Three quarks of masses 2, 2 and 8 with a Coulomb strength of 0.4

In the 3D continuum (ħ = 1), with no exchange symmetry imposed, H = p₁²/4 + p₂²/4 + p₃²/16 + Σ (rᵢⱼ − 0.4/rᵢⱼ). Bound the lowest energy E at zero total momentum.

Final and intermediate bounds are rounded outwards (lower ones down, upper ones up), with their coefficients rounded in the safe direction. Gaps come from the printed numbers.

1. Sharing the kinetic energy. Each of these momenta is conjugate to its pair's separation, and is squared using p₁ + p₂ + p₃ = 0:
k₁₂ = p₁/2 − p₂/2, k₁₂² = p₁²/2 + p₂²/2 − p₃²/4
k₁₃ = 2p₁/3 − p₃/3, k₁₃² = 2p₁²/3 − 2p₂²/9 + p₃²/3
k₂₃ = 2p₂/3 − p₃/3, k₂₃² = −2p₁²/9 + 2p₂²/3 + p₃²/3
The kinetic energy is at least 5k₁₂²/16 + 27k₁₃²/128 + 27k₂₃²/128, term by term:
p₁²: (1/2)(5/16) + (2/3)(27/128) − (2/9)(27/128) = 1/4
p₂²: (1/2)(5/16) − (2/9)(27/128) + (2/3)(27/128) = 1/4
p₃²: −(1/4)(5/16) + (1/3)(27/128) + (1/3)(27/128) = 1/16

2. The pairs. H is at least the sum of three pair Hamiltonians, each its ak² plus its potential. If φu > 0 and Q = r(h − ε)(φu)/φ ≥ 0, then h ≥ ε, by Barta's inequality. The polynomial u is the series solution of Q = 0, cut off and rounded down.
As 5/16 ≥ 1/3.2, pair 12 is at least h/3.2, with h = −∇² − 1.28/r + 3.2r.
ε = 3.22, φ = exp(−3.1r): Q = −ru″ − (2 − 6.2r)u′ + (4.92 − 12.83r + 3.2r²)u.
Then u = 1 + 2.46r + 2.42r² + 1.12r³ gives Q ≥ 0.0052r + 0.1126r² + 3.165r³ − 6.626r⁴ + 3.584r⁵ ≥ 0, as 6.626² ≤ 4·3.165·3.584.
As 27/128 ≥ 1/4.75, pairs 13 and 23 are each at least h/4.75, with h = −∇² − 1.9/r + 4.75r.
ε = 3.45, φ = exp(−3.7r): Q = −ru″ − (2 − 7.4r)u′ + (5.5 − 17.14r + 4.75r²)u.
Then u = 1 + 2.75r + 3.055r² + 1.635r³ gives Q ≥ 0.005r + 0.0115r² + 5.9893r³ − 13.513r⁴ + 7.7662r⁵ ≥ 0, as 13.513² ≤ 4·5.9893·7.7662.
So E ≥ 3.22/3.2 + 3.45/4.75 + 3.45/4.75 = 1495/608 ≥ 2.458.

3. A Gaussian. Take ψ = exp(−(r₁₂² + 2r₁₃² + 2r₂₃²)/2), and read its coefficients as conductances, with Laplacian
L = [3, −1, −2; −1, 3, −2; −2, −2, 4].
With node 3 grounded, its inverse is [3, 1; 1, 3]/8.
The resistances Rᵢⱼ are 4 (12), 3 (13) and 3 (23), over 8. Each component of rᵢⱼ has the variance Rᵢⱼ/2, so ⟨r⟩ = 2√(R/π) and ⟨1/r⟩ = 2/√(πR), while ⟨pᵢ²⟩ = 3Lᵢᵢ/2. The kinetic energy is (3/4)(3/2 + 3/2 + 4/8) = 21/8, Σ⟨1/r⟩ = 2√(8/π)·(1/√4 + 1/√3 + 1/√3) ≥ 5.2810, and Σ⟨r⟩ = 2(√4 + √3 + √3)/√(8π) ≤ 2.1799.

4. The upper bound. Stretching that state by t gives ⟨H⟩ ≤ 21/(8t²) + 2.1799t − 2.1124/t. At t = 1.1, E ≤ 2.647.

Result: 2.458 ≤ E ≤ 2.647. The gap is 8.7% of the trial state's kinetic energy, (21/8)/1.1² ≈ 2.17. Exact pair levels, which guided each ε, would give 2.538, and a basis of Gaussians gives 2.573 (both uncertified).

Second case. With no exchange symmetry imposed, H = p₁²/4 + p₂²/4 + p₃²/16 + Σ (rᵢⱼ − 1/rᵢⱼ).

1. Sharing the kinetic energy.
k₁₂ = p₁/2 − p₂/2, k₁₂² = p₁²/2 + p₂²/2 − p₃²/4
k₁₃ = 0.7p₁ − 0.3p₃, k₁₃² = 0.7p₁² − 0.21p₂² + 0.3p₃²
k₂₃ = 0.7p₂ − 0.3p₃, k₂₃² = −0.21p₁² + 0.7p₂² + 0.3p₃²
The kinetic energy is at least 0.283k₁₂² + 0.221k₁₃² + 0.221k₂₃², term by term:
p₁²: (1/2)·0.283 + 0.7·0.221 − 0.21·0.221 ≤ 1/4
p₂²: (1/2)·0.283 − 0.21·0.221 + 0.7·0.221 ≤ 1/4
p₃²: −(1/4)·0.283 + 0.3·0.221 + 0.3·0.221 ≤ 1/16

2. The pairs.
As 0.283 ≥ 1/3.54, pair 12 is at least h/3.54, with h = −∇² − 3.54/r + 3.54r.
ε = −0.70, φ = exp(−3.4r): Q = −ru″ − (2 − 6.8r)u′ + (3.26 − 10.86r + 3.54r²)u.
Then u = 1 + 1.63r + 0.922r² gives Q ≥ 0.0058r + 1.383r² − 4.243r³ + 3.263r⁴ ≥ 0, as 4.243² ≤ 4·1.383·3.263.
As 0.221 ≥ 1/4.53, pairs 13 and 23 are each at least h/4.53, with h = −∇² − 4.53/r + 4.53r.
ε = −2.58, φ = exp(−4r): Q = −ru″ − (2 − 8r)u′ + (3.47 − 13.42r + 4.53r²)u.
Then u = 1 + 1.735r + 1.080r² gives Q ≥ 0.00045r + 2.2739r² − 6.6341r³ + 4.8924r⁴ ≥ 0, as 6.6341² ≤ 4·2.2739·4.8924.
So E ≥ −0.70/3.54 − 2.58/4.53 − 2.58/4.53 ≥ −1.337.

3. A Gaussian. Take ψ = exp(−(2r₁₂² + 5r₁₃² + 5r₂₃²)/2), and read its coefficients as conductances, with Laplacian
L = [7, −2, −5; −2, 7, −5; −5, −5, 10].
With node 3 grounded, its inverse is [7, 2; 2, 7]/45.
The resistances Rᵢⱼ are 10 (12), 7 (13) and 7 (23), over 45. The kinetic energy is (3/4)(7/2 + 7/2 + 10/8) = 99/16, Σ⟨1/r⟩ = 2√(45/π)·(1/√10 + 1/√7 + 1/√7) ≥ 8.1155, and Σ⟨r⟩ = 2(√10 + √7 + √7)/√(45π) ≤ 1.4221.

4. The upper bound. Stretching that state by t gives ⟨H⟩ ≤ 99/(16t²) + 1.4221t − 8.1155/t. At t = 1.2, E ≤ −0.759.

Result: −1.337 ≤ E ≤ −0.759. The gap is 13.4% of the trial state's kinetic energy, (99/16)/1.2² ≈ 4.30. Exact pair levels would give −1.267, and a basis of Gaussians gives −1.103 (both uncertified).